Exact dimer ground states of a spin-(1, 1, ½, ½, ½) chain with two dimers and a lone spin per cell

Each cell n ∈ ℤ has spins aₙ, bₙ, cₙ, dₙ and fₙ of lengths 1, 1, ½, ½ and ½ (ħ = 1), in that order. With Tₙ = aₙ + bₙ and Uₙ = cₙ + dₙ,

H = D + λV, D = Σₙ [0.5 Tₙ² + 0.5 Uₙ²], V = Σₙ [cₙ·Tₙ₊₁ + fₙ·Tₙ₊₁ + cₙ·Tₙ + dₙ·Tₙ + 2 fₙ·Uₙ₊₁].

Singlets on these dimers have energy 0. Bracket the range −λ₋ ≤ λ ≤ λ₊ in which no state is lower.

Bounds are rounded outwards (lower ones down, upper ones up). Percentages come from the printed bounds.

If C is a spin, or a sum of spins, outside a dimer of total spin T, and has length at most ℓ, then −r T²/2 ≤ C·T ≤ ℓ T²/2, with r = 1 for ℓ = ½ and ℓ + 1 otherwise, the triplet being the worst case. H ≥ 0 as long as each dimer's term in D pays for its terms in λV.

For λ > 0, the terms of V, grouped by dimer, obey (cₙ₋₁ + fₙ₋₁ + cₙ + dₙ)·Tₙ ≥ −3 Tₙ²/2 and 2 fₙ₋₁·Uₙ ≥ −2 Uₙ²/2, so λ₊ ≥ 1/3.

Any state with ⟨λV⟩ < 0 wins once |λ| > ⟨D⟩/|⟨V⟩|. Trial states that gained little or nothing are left out. As a product state that repeats every cell, couple a₁ with b₁ to a singlet, so that ⟨a₁·b₁⟩ = −2; couple c₂ + d₂ (spin 1) with f₁ to total spin ½, pointing up, so that, for example, ⟨f₁·c₂⟩ = −1/2, ⟨cᶻ₂⟩ = 1/3 and ⟨fᶻ₁⟩ = −1/6. Per cell this has ⟨D⟩ = 1 and ⟨V⟩ = −2, so λ₊ ≤ 1/2. Sharing each term among its copies in a cluster, equally or optimally, gives these lower bounds on λ₊:

best cluster tried of each length | equal shares | optimized | short of 0.5 by | time
c₁…d₂ | 0.2499 | 0.4999 | 0.020% | 0.04 s

So 0.4999 ≤ λ₊ ≤ 0.5. The lower bound comes from the row c₁…d₂, by a separate certificate that is not printed.

For λ < 0, the terms of −V, grouped by dimer, obey −(cₙ₋₁ + fₙ₋₁ + cₙ + dₙ)·Tₙ ≥ −2 Tₙ²/2 and −2 fₙ₋₁·Uₙ ≥ −Uₙ²/2, so λ₋ ≥ 1/2.

As a product state that repeats every cell, point a₁, b₁, c₁, d₁, f₁ up. Per cell this has ⟨D⟩ = 4 and ⟨V⟩ = 5, so λ₋ ≤ 4/5. The best state of a finite run, with singlets and unpolarized lone spins elsewhere, gives λ₋ ≤ 0.7374 on c₁…d₂ (total spin 5/2) and 0.7036 on f₁…d₃ (3). Matrix-product states of bond dimension χ give λ₋ ≤ 2.0001/2.9999 ≤ 0.6668 (χ = 2). Clusters give these lower bounds on λ₋:

best cluster tried of each length | equal shares | optimized | short of 0.6668 by | time
c₁…d₂ | 0.4999 | 0.6666 | 0.030% | 0.04 s

So 0.6666 ≤ λ₋ ≤ 0.6668. The lower bound comes from the row c₁…d₂, and the upper from the state with χ = 2, by separate certificates that are not printed.